Lowest level of a quantum-well structure with 500 meV barriers

In this cross-section the outer rectangles reach to infinity. The inner columns are 4, 5 and 5 nm wide, and the inner rows, from the top, 6, 6 and 5 nm high.

  1    2    3    4    5
 [6]  [7]   8   [9]  10
 11  [12] [13] [14] [15]
 16  [17] [18] [19]  20
 21   22   23   24   25

Brackets mark the well material, with V = 0 and effective mass m = 0.04. Elsewhere V = 500 meV and m = 0.08. Bound the lowest level E of −∇·c∇ + V in the plane, where c = (38.1/m) meV·nm², and its binding energy below the continuum of the quantum wells. Where is the coarse lower bound's slack?

Bounds, including those on the binding energy, are rounded outwards (lower ones down, upper ones up). Gaps and binding energies come from the printed bounds.

In meV and nm, c = 952.5 in the well and 476.3 outside. Motion along any one column or row costs at least that line's one-dimensional lowest level ε.

line | well widths | ε ≥
column 1, 6, 11, 16, 21 | 6 nm | 97.8
column 2, 7, 12, 17, 22 | 17 nm | 21.5
column 3, 8, 13, 18, 23 | 11 nm | 42.6
column 4, 9, 14, 19, 24 | 17 nm | 21.5
column 5, 10, 15, 20, 25 | 6 nm | 97.8
row 1, 2, 3, 4, 5 | no well | 500
row 6, 7, 8, 9, 10 | unbounded and 5 nm | 0
row 11, 12, 13, 14, 15 | unbounded | 0
row 16, 17, 18, 19, 20 | 14 nm | 29.4
row 21, 22, 23, 24, 25 | no well | 500

The outermost lines put the continuum's edge between 97.868 and 97.869. With ε as the potential along the other axis, and the smaller c throughout, the adiabatic bound is E ≥ 43.6 by columns and 16.6 by rows. Hard walls around a 14×11 nm rectangle give E ≤ 952.5×317π²/23716 ≤ 125.7, too high to show binding.

Hersch's method gives each shared border its own number p, and adds p∫ψ² over that border to the energy on one side and −p∫ψ² on the other, which changes nothing in total. Each rectangle then separates into intervals with these Robin coefficients at their ends (c∂ψ/∂n + pψ = 0), and E is at least the lowest rectangle's level. The table gives each interval's two coefficients and its ground state, with rounded constants and coordinates measured within the rectangle, and adds up the exact levels, each rounded down.

rectangle | x ends: ground state | y ends: ground state | level ≥
1 | (open, −30): exp(0.0630x) | (−455, open): exp(−0.955y) | 500 − 1.9 − 434.7 = 63.4
2 | (30, 440): sin(0.348(4−x) + 0.36) | (−485, open): exp(−1.02y) | 500 + 57.5 − 494.0 = 63.5
3 | (−440, −450): cosh(0.954x − 2.1) | (−65, open): exp(−0.136y) | 500 − 433.1 − 8.9 = 58.0
4 | (450, 455): sin(0.451(5−x) + 0.44) | (−505, open): exp(−1.06y) | 500 + 96.8 − 535.5 = 61.3
5 | (−455, open): exp(−0.955x) | (−55, open): exp(−0.115y) | 500 − 434.7 − 6.4 = 58.9
6 | (open, −115): exp(0.121x) | (185, 455): sin(0.276(6−y) + 0.52) | −13.9 + 72.7 = 58.8
7 | (115, 245): cos(0.284x − 0.40) | (−165, 485): sinh(0.140(6−y) + 0.28) | 76.9 − 18.7 = 58.2
8 | (−245, −265): cosh(0.596x − 1.3) | (−360, 65): cosh(0.756(6−y) + 0.18) | 500 − 169.5 − 272.3 = 58.2
9 | (265, 285): cos(0.304x − 0.74) | (−190, 505): sinh(0.177(6−y) + 0.35) | 87.9 − 29.9 = 58.0
10 | (−285, open): exp(−0.598x) | (−355, 55): cosh(0.746(6−y) + 0.16) | 500 − 170.6 − 264.8 = 64.6
11 | (open, −415): exp(0.871x) | (−100, −185): cosh(0.407y − 0.57) | 500 − 361.7 − 79.0 = 59.3
12 | (415, −85): sin(0.180x + 0.39) | (40, 165): cos(0.172y − 0.24) | 30.7 + 28.0 = 58.7
13 | (85, 0): cos(0.124(5−x)) | (50, 360): sin(0.215(6−y) + 0.52) | 14.7 + 44.1 = 58.8
14 | (0, 150): cos(0.157x) | (65, 190): cos(0.191y − 0.34) | 23.5 + 34.8 = 58.3
15 | (−150, open): exp(−0.157x) | (330, 355): cos(0.295y − 0.87) | −23.7 + 82.6 = 58.9
16 | (open, −485): exp(1.02x) | (345, 100): sin(0.338y + 0.44) | 500 − 494.0 + 54.4 = 60.4
17 | (485, −115): sin(0.153x + 0.29) | (465, −40): sin(0.196y + 0.38) | 22.1 + 36.4 = 58.5
18 | (115, 30): cos(0.164x − 0.63) | (460, −50): sin(0.186y + 0.37) | 25.7 + 32.8 = 58.5
19 | (−30, 315): sin(0.180(5−x) + 0.50) | (470, −65): sin(0.172y + 0.33) | 30.8 + 28.0 = 58.8
20 | (−315, open): exp(−0.661x) | (125, −330): cosh(0.694y + 0.40) | 500 − 208.4 − 229.1 = 62.5
21 | (open, −300): exp(0.630x) | (open, −345): exp(0.724y) | 500 − 189.0 − 250.0 = 61.0
22 | (300, −50): sin(0.194x + 0.30) | (open, −465): exp(0.976y) | 500 + 17.9 − 454.1 = 63.8
23 | (50, 5): cos(0.142x − 0.64) | (open, −460): exp(0.966y) | 500 + 9.6 − 444.4 = 65.2
24 | (−5, 440): sin(0.252(5−x) + 0.27) | (open, −470): exp(0.987y) | 500 + 30.3 − 463.9 = 66.4
25 | (−440, open): exp(−0.924x) | (open, −125): exp(0.262y) | 500 − 406.6 − 32.9 = 60.5

Hence E ≥ 58.0, set by rectangles 3 and 9. Subdividing tightens this. Each row below uses the optimal p on its grid for the lower bound, and Rayleigh–Ritz with piecewise biquadratic functions for the upper one. Those end in exponential tails.

parts per inner side | per open side | numbers p | lower | upper | gap/binding | time
1 | 1 | 40 | 58.80 | 67.79 | 25% | 10 ms
2 | 2 | 180 | 60.43 | 61.86 | 3.9% | 30 ms
4 | 4 | 760 | 61.09 | 61.45 | 0.99% | 90 ms
8 | 8 | 3120 | 61.309 | 61.397 | 0.24% | 0.5 s
16 | 17 | 13284 | 61.369 | 61.392 | 0.063% | 3.1 s

It binds by 36.476 to 36.500 meV (the table divides by the first), where the adiabatic bound allows 54.3 and the certificate 39.9.

With undivided rectangles, the best p makes all 25 levels equal, and their Lagrange multipliers act as probabilities. On the best trial state the 25 inequalities have a total slack of 61.392 − 58.80 ≈ 2.6. The shares, uncertified, are:

rectangle | multiplier | trial probability | slack
13 | 23.1% | 24.3% | 2.8%
14 | 21.3% | 21.9% | 8.0%
18 | 14.2% | 15.2% | 0.3%
19 | 10.1% | 10.4% | 3.5%
12 | 8.1% | 8.2% | 4.9%
15 | 8.1% | 6.5% | 6.6%
17 | 4.4% | 4.9% | 0.1%
9 | 4.2% | 3.4% | 6.3%
7 | 1.8% | 1.3% | 7.8%
8 | 0.8% | 1.0% | 17.4%
6 | 1.7% | 0.6% | 3.6%
20 | 0.5% | 0.6% | 19.1%
10 | 0.4% | 0.4% | 11.2%
11 | 0.4% | 0.3% | 6.7%
16 | 0.1% | 0.2% | 0.6%
the other ten together | 0.8% | 0.8% | 1.1%